21 free fermions in a floor plan of nine rectangles

A · · ·
B C D E
F G · ·
H I · ·

The lettered columns are 1, 1, 3 and 3 wide, and the rows, from the top, 1, 1, 1 and 2 high. Spinless fermions fill the lowest 21 levels λₙ of the continuum −∇² in their union, which has hard walls. Bound each level and the total energy. Which level is sin πx sin πy?

Bounds are rounded outwards (lower ones down, upper ones up). Gaps and percentages come from the printed bounds.

With area 15, the Li–Yau bound on the sum is 2π×21²/15 ≥ 184.7. Cutting the region into rectangles, and freeing each side that isn't entirely wall, lowers every level. A rectangle's levels are π² times the sum of (half-waves/length)² along x and y:

piece | size | hard on | levels/π²
AB | 1×2 | left, top | (1/2)² + (1/4)² = 5/16; (1/2)² + (3/4)² = 13/16; (1/2)² + (5/4)² = 29/16; too high: (3/2)² + (1/4)² = 37/16
C | 1×1 | top | 0 + (1/2)² = 1/4; 1 + (1/2)² = 5/4; 0 + (3/2)² = 9/4; too high: 1 + (3/2)² = 13/4
DE | 6×1 | right, bottom, top | (1/12)² + 1 = 145/144; (1/4)² + 1 = 17/16; (5/12)² + 1 = 169/144; (7/12)² + 1 = 193/144; (3/4)² + 1 = 25/16; (11/12)² + 1 = 265/144; (13/12)² + 1 = 313/144; too high: (5/4)² + 1 = 41/16
FGHI | 2×3 | left, right, bottom | (1/2)² + (1/6)² = 5/18; (1/2)² + (1/2)² = 1/2; (1/2)² + (5/6)² = 17/18; 1 + (1/6)² = 37/36; 1 + (1/2)² = 5/4; (1/2)² + (7/6)² = 29/18; 1 + (5/6)² = 61/36; (3/2)² + (1/6)² = 41/18; too high: 1 + (7/6)² = 85/36

Hard partitions raise every level:

piece | size | levels/π²
A | 1×1 | 1 + 1 = 2; too high: 1 + 2² = 5
BCFGHI | 2×4 | (1/2)² + (1/4)² = 5/16; (1/2)² + (1/2)² = 1/2; (1/2)² + (3/4)² = 13/16; 1 + (1/4)² = 17/16; (1/2)² + 1 = 5/4; 1 + (1/2)² = 5/4; 1 + (3/4)² = 25/16; (1/2)² + (5/4)² = 29/16; 1 + 1 = 2; (3/2)² + (1/4)² = 37/16; (1/2)² + (3/2)² = 5/2; (3/2)² + (1/2)² = 5/2; 1 + (5/4)² = 41/16; too high: (3/2)² + (3/4)² = 45/16
DE | 6×1 | (1/6)² + 1 = 37/36; (1/3)² + 1 = 10/9; (1/2)² + 1 = 5/4; (2/3)² + 1 = 13/9; (5/6)² + 1 = 61/36; 1 + 1 = 2; (7/6)² + 1 = 85/36; too high: (4/3)² + 1 = 25/9

Crouzeix–Raviart levels μₙ on triangles of diameter at most h give 1/λₙ ≤ 1/μₙ + (0.1893h)² (Liu). This proves λ₂₃ ≥ 26.8, which lets the Lehmann–Goerisch method turn 22 piecewise polynomial Ritz functions into lower bounds. Level by level, there are four lower bounds and two upper ones:

n | ≥ cut | ≥ enclosing 8×5 box | ≥ Liu | ≥ Lehmann | ≤ Ritz | ≤ partitioned
1 | 2.46 | 0.54 | 3.00 | 3.0166 | 3.0167 | 3.09
2 | 2.74 | 1.01 | 4.66 | 4.6986 | 4.6988 | 4.94
3 | 3.08 | 1.73 | 7.45 | 7.5293 | 7.5294 | 8.02
4 | 4.93 | 1.78 | 9.48 | 9.5993 | 9.5994 | 10.15
5 | 8.01 | 2.19 | 10.08 | 10.1615 | 10.1616 | 10.49
6 | 9.32 | 2.86 | 10.69 | 10.7903 | 10.7904 | 10.97
7 | 9.93 | 2.96 | 10.98 | 11.1216 | 11.1217 | 12.34
8 | 10.14 | 3.70 | 11.26 | 11.3856 | 11.3857 | 12.34
9 | 10.48 | 4.04 | 12.20 | 12.3257 | 12.3258 | 12.34
10 | 11.58 | 4.16 | 13.34 | 13.5109 | 13.5110 | 14.26
11 | 12.33 | 4.25 | 13.91 | 14.0795 | 14.0796 | 15.43
12 | 12.33 | 4.94 | 14.96 | 15.1686 | 15.1688 | 16.73
13 | 13.22 | 5.43 | 16.07 | 16.2982 | 16.2984 | 17.89
14 | 15.42 | 5.94 | 17.56 | 17.8242 | 17.8245 | 19.74
15 | 15.90 | 6.02 | 18.08 | 18.3779 | 18.3782 | 19.74
16 | 16.72 | 6.47 | 19.39 | 19.7391 | 19.7393 | 19.74
17 | 17.88 | 6.93 | 20.91 | 21.2917 | 21.2926 | 22.83
18 | 18.16 | 7.13 | 22.49 | 22.8665 | 22.8709 | 23.31
19 | 21.45 | 7.40 | 23.16 | 23.6783 | 23.6832 | 24.68
20 | 22.20 | 7.70 | 23.47 | 23.9282 | 23.9317 | 24.68
21 | 22.48 | 7.95 | 24.06 | 24.6444 | 24.6505 | 25.30

Below, bracketing sums the cut and partitioned columns, and the finer Liu row and the last row sum theirs. The other rows are separate runs. Rows with a polynomial degree use Lehmann–Goerisch and Ritz, on meshes that are plain or graded towards the re-entrant corners. Liu's totals are compared with the last upper bound.

method | size | total ≥ | total ≤ | gap/upper | time
bracketing | 4 and 3 pieces | 260 | 330 | 21% | –
Liu, h = 0.50 | 522 edges | 251.6 | – | 19% | 60 ms
Liu, h = 0.13 | 8712 edges | 307.2 | – | 1.6% | 1.1 s
degree 2 | 155 functions | no bound, as Ritz value 22 is 29.37 | 334.3 | – | 9 ms
degree 3 | 370 functions | 298 | 314 | 5.1% | 30 ms
degree 3, graded | 592 functions | 303.2 | 313.3 | 3.2% | 50 ms
degree 5, graded | 2336 functions | 312.036 | 312.059 | 0.0074% | 0.2 s

The function sin πx sin πy vanishes on every grid line, so 2π² = 19.739… is an exact level. Only the enclosure of λ₁₆ contains it, so it is that level, and simple. It has 15 nodal domains, where Courant's theorem allows 16.